Delsarte–Yudin bounds for 60 pure states on ℂP⁵ with the long-range repulsion −r^(3/2)

N = 60 pure states of a system with 6 levels act as classical particles. Unit vectors x and y have the distance r = √(1 − |⟨x,y⟩|²). The energy E sums −r^(3/2) over all 1770 pairs, and E₀ is its minimum.

Bounds are rounded outwards (lower ones down, upper ones up). Gaps come from the printed bounds, and shares of the gap are rounded so that they add up.

With t = |⟨x,y⟩|², a pair has f(t) = −(1 − t)^(3/4). The zonal polynomials of ℂP⁵ are P₁ = (6t − 1)/5, P₂ = (28t² − 14t + 1)/15, P₃ = (120t³ − 108t² + 24t − 1)/35, P₄ = (495t⁴ − 660t³ + 270t² − 36t + 1)/70, … By the addition theorem, each structure factor S_k = 1 + (1/30) Σ_pairs P_k(t) is a sum of squares. For h = Σ c_k P_k,
E = 1800 c₀ − 30 h(1) + Σ_pairs (f − h) + 30 Σ_(k≥1) c_k S_k,
so E₀ ≥ 1800 c₀ − 30 h(1) if h ≤ f and c₁, c₂, … ≥ 0.

Where should h touch f? The uniform moments are ⟨t^j⟩ = 1/6, 1/21, 1/56, … If S₁ to S_m vanished, a particle's 59 partners would have Σ t^j = 60⟨t^j⟩ − 1 = 9, 13/7, 1/14, … up to j = m. Rule m, the Gauss or Radau quadrature for these sums, puts w partners at each root t of a polynomial. As f's derivatives are nonnegative, its Hermite interpolant there is an h ≤ f. Each has c_k ≥ 0, and proves E₀ ≥ 30 Σ w f. The last column is the rule's own 1 + Σ w P_(m+1)(t), which no real configuration can make negative. All entries are calculated from the unrounded t and w.
m | polynomial | t (w) | f(t) | lower bound | S_(m+1)
1 | 59t − 9 | 0.153 (59) | −0.8833 | −1563.37 | −0.90
2 | t(63t − 13) | 0 (15.38), 0.206 (43.62) | −1.000, −0.8409 | −1561.7674 | 1.1
At m = 3, 112t² + 49t − 11 has a root outside (0, 1). Rule 2 has S₄ = 1.3, S₅ = 0.70, S₆ = 1.2, S₇ = 0.96, S₈ = 1.0, and nothing negative up to k = 14, so by duality those degrees add nothing.

For an explicit h of degree 2, round the nodes to 0, 0.2, 0.2 (doubled where h is tangent). Calculated unrounded and shown to 7 decimals, f's divided differences are
order 0: −1, −0.845897, −0.845897
order 1: 0.7705149, 0.7930284
order 2: 0.1125675
h = −1 + 0.7705149t + 0.1125675t(t − 0.2)
= −1 + 0.7480014t + 0.1125675t²
= −0.8699727 + 0.6702377 P₁ + 0.060304 P₂.
Here f − h = t(t − 0.2)² f⁽³⁾(ξ)/6 ≥ 0, h(1) = −0.139431 and E₀ ≥ −1561.768.

The best of 259 numerical descents has, numerically, 60 inequivalent sites, with t from 5×10⁻⁷ to 0.320. Its verified energy gives −1561.7674 ≤ E₀ ≤ −1561.7134. Random positions average −1539.13, so the correlation energy (the amount that the upper bound saves) is 22.58. Relative to the correlation energy, the gap is 7.3% at degree 1 and 0.24% at 2.

Of the remaining gap of 0.0540, Σ (f − h) supplies 97.0% (all shares are uncertified, and from unrounded values). Here the trial's pairs are assigned to the relaxed optimum's nearest shell in t:
r | partners, relaxed | partners, trial | share of gap
0.891 | 43.6 | 40.53 | 57.0%
1.000 | 15.4 | 18.47 | 40.0%
The S_k supply 3.0%. Forbidding P_k at degree 2 adds the last column to the relative gap. A 0 means zero within the solvers' tolerance.
k | c_k | relaxed S_k | trial S_k | share of gap | loss
1 | 0.670 | 0 | 2.1×10⁻⁷ | under 0.1% | 922%
2 | 0.0607 | 0 | 0.00090 | 3.0% | 7.1%

No slack term can exceed the gap, so a ground state has every r ≥ 0.32 (by interval bounds on the last f − h; the trial's least is 0.825) and S₁ ≤ 0.0540/(30c₁) ≤ 0.0027.